Casimir bounds for a Heisenberg magnet on a graph of nine sites and nine bonds

Site i has spin sᵢ and spin vector Sᵢ (ħ = 1). Enclose the lowest eigenvalue E₀ of
  (a) H = 2S₁·S₂ − S₂·S₃ + 2S₂·S₄ − S₃·S₅ − S₄·S₆ + S₅·S₇ − S₅·S₈ − S₆·S₈ − S₇·S₉, with all spins 1/2
  (b) H = 3S₁·S₂ + 2S₂·S₃ + 3S₂·S₄ + 3S₃·S₅ + 3S₄·S₆ + 2S₅·S₇ + 3S₅·S₈ + 3S₆·S₈ + S₇·S₉, with spin 1/2 on sites 1, 2, 3, 4, 5, 6, 7 and 9; 3/2 on site 8
  (c) H = 2S₁·S₂ + 2S₂·S₃ + S₂·S₄ + S₃·S₅ + S₄·S₆ + 3S₅·S₇ + 2S₅·S₈ + 2S₆·S₈ + 2S₇·S₉, with all spins 3/2

(a) Giving each term its own lowest eigenvalue, E₀ ≥ −21/4. Larger blocks can do better, and the addition of angular momenta solves some of them.

If the spins of two groups of sites add up to p ≥ q, the scalar product of their spin vectors is at least −q(p + 1). Allowing stars (a site with some of its neighbours), write H as the sum of the left sides in
  −S₂·S₃ ≥ −1/4
  −S₃·S₅ ≥ −1/4
  −S₄·S₆ ≥ −1/4
  −S₅·S₈ ≥ −1/4
  −S₆·S₈ ≥ −1/4
  −S₇·S₉ ≥ −1/4
  S₅·S₇ ≥ −(1/2)·(3/2) = −3/4
  2S₂·(S₁ + S₄) ≥ −2·(1/2)·2 = −2
So E₀ ≥ −17/4 = −4.25.

For an upper bound, take the state with
  S₁ + S₄ (spin 1) and S₂ coupled to spin 1/2 up, with scalar product −1 and ⟨S₁ᶻ⟩ = ⟨S₄ᶻ⟩ = 1/3, ⟨S₂ᶻ⟩ = −1/6
  S₇ + S₉ (spin 1) and S₃ + S₅ + S₆ + S₈ (spin 2) coupled to spin 1 up, with scalar product −3 and ⟨S₃ᶻ⟩ = ⟨S₅ᶻ⟩ = ⟨S₆ᶻ⟩ = ⟨S₈ᶻ⟩ = 3/8, ⟨S₇ᶻ⟩ = ⟨S₉ᶻ⟩ = −1/4
In a group of sites at its largest spin p, Sᵢ acts as sᵢ/p times the group's spin, and an inner bond gives sᵢsⱼ. The moments follow from a rule: if spins p and q are coupled to total spin S with Sᶻ = S, the first has the mean z component [S(S+1) + p(p+1) − q(q+1)]/(2S + 2). A bond between separate factors of the state gives ⟨Sᵢᶻ⟩⟨Sⱼᶻ⟩. This gives ⟨H⟩ = 2·(−1/2) − (−1/6)·(3/8) + 2·(−1/2) − 1/4 − (1/3)·(3/8) − 3/8 − 1/4 − 1/4 − 1/4 = −55/16 = −3.4375.

Hence −4.25 ≤ E₀ ≤ −3.4375, a gap of 24% of the trial energy's depth below the spectrum's mean (at 0). Numerically (uncertified) E₀ ≈ −3.7134, so the lower bound has 66% of the slack.

(b) Term by term, E₀ ≥ −81/4.

Allowing stars, write H as the sum of the left sides in
  S₇·S₉ ≥ −3/4
  S₂·(S₁ + S₄) ≥ −(1/2)·2 = −1
  2S₂·(S₁ + S₃ + S₄) ≥ −2·(1/2)·(5/2) = −5/2
  S₅·(S₃ + S₈) ≥ −(1/2)·3 = −3/2
  2S₅·(S₃ + S₇ + S₈) ≥ −2·(1/2)·(7/2) = −7/2
  3S₆·(S₄ + S₈) ≥ −3·(1/2)·3 = −9/2
The shared terms add up: 1 + 2 = 3 for S₁·S₂, S₂·S₄, S₃·S₅, S₅·S₈. So E₀ ≥ −55/4 = −13.75.

For an upper bound, take the state with
  S₁ + S₄ (spin 1) and S₂ coupled to spin 1/2 up, with scalar product −1 and ⟨S₁ᶻ⟩ = ⟨S₄ᶻ⟩ = 1/3, ⟨S₂ᶻ⟩ = −1/6
  S₃ + S₈ (spin 2) and S₅ + S₆ (spin 1) coupled to spin 1 up, with scalar product −3 and ⟨S₃ᶻ⟩ = 3/8, ⟨S₅ᶻ⟩ = ⟨S₆ᶻ⟩ = −1/4, ⟨S₈ᶻ⟩ = 9/8
  the singlet S₇·S₉ = −3/4
This gives ⟨H⟩ = 3·(−1/2) + 2·(−1/6)·(3/8) + 3·(−1/2) + 3·(−3/8) + 3·(1/3)·(−1/4) + 3·(−9/8) + 3·(−9/8) − 3/4 = −12.

Hence −13.75 ≤ E₀ ≤ −12, a gap of 15% of the trial energy's depth below the spectrum's mean (at 0). Numerically E₀ ≈ −13.0656, so the upper bound has 61% of the slack.

(c) Term by term, E₀ ≥ −60.

Allowing stars, write H as the sum of the left sides in
  S₂·(S₁ + S₃) ≥ −(3/2)·4 = −6
  S₂·(S₁ + S₃ + S₄) ≥ −(3/2)·(11/2) = −33/4
  S₅·(S₃ + S₇ + S₈) ≥ −33/4
  S₆·(S₄ + S₈) ≥ −6
  2S₇·(S₅ + S₉) ≥ −2·(3/2)·4 = −12
  S₈·(S₅ + S₆) ≥ −6
Here 1 + 1 = 2 for S₁·S₂, S₂·S₃, S₅·S₈, S₆·S₈; 1 + 2 = 3 for S₅·S₇. So E₀ ≥ −93/2 = −46.5.

For an upper bound, take the state with
  S₁ + S₃ (spin 3) and S₂ coupled to spin 3/2 up, with scalar product −6 and ⟨S₁ᶻ⟩ = ⟨S₃ᶻ⟩ = 6/5, ⟨S₂ᶻ⟩ = −9/10
  S₄ + S₈ (spin 3) and S₆ coupled to spin 3/2 up, with scalar product −6 and ⟨S₄ᶻ⟩ = ⟨S₈ᶻ⟩ = 6/5, ⟨S₆ᶻ⟩ = −9/10
  S₅ + S₉ (spin 3) and S₇ coupled to spin 3/2 down, with scalar product −6 and ⟨S₅ᶻ⟩ = ⟨S₉ᶻ⟩ = −6/5, ⟨S₇ᶻ⟩ = 9/10
This gives ⟨H⟩ = 2·(−3) + 2·(−3) + (−9/10)·(6/5) + (6/5)·(−6/5) − 3 + 3·(−3) + 2·(−6/5)·(6/5) + 2·(−3) + 2·(−3) = −207/5 = −41.4.

Hence −46.5 ≤ E₀ ≤ −41.4, a gap of 12% of the trial energy's depth below the spectrum's mean (at 0).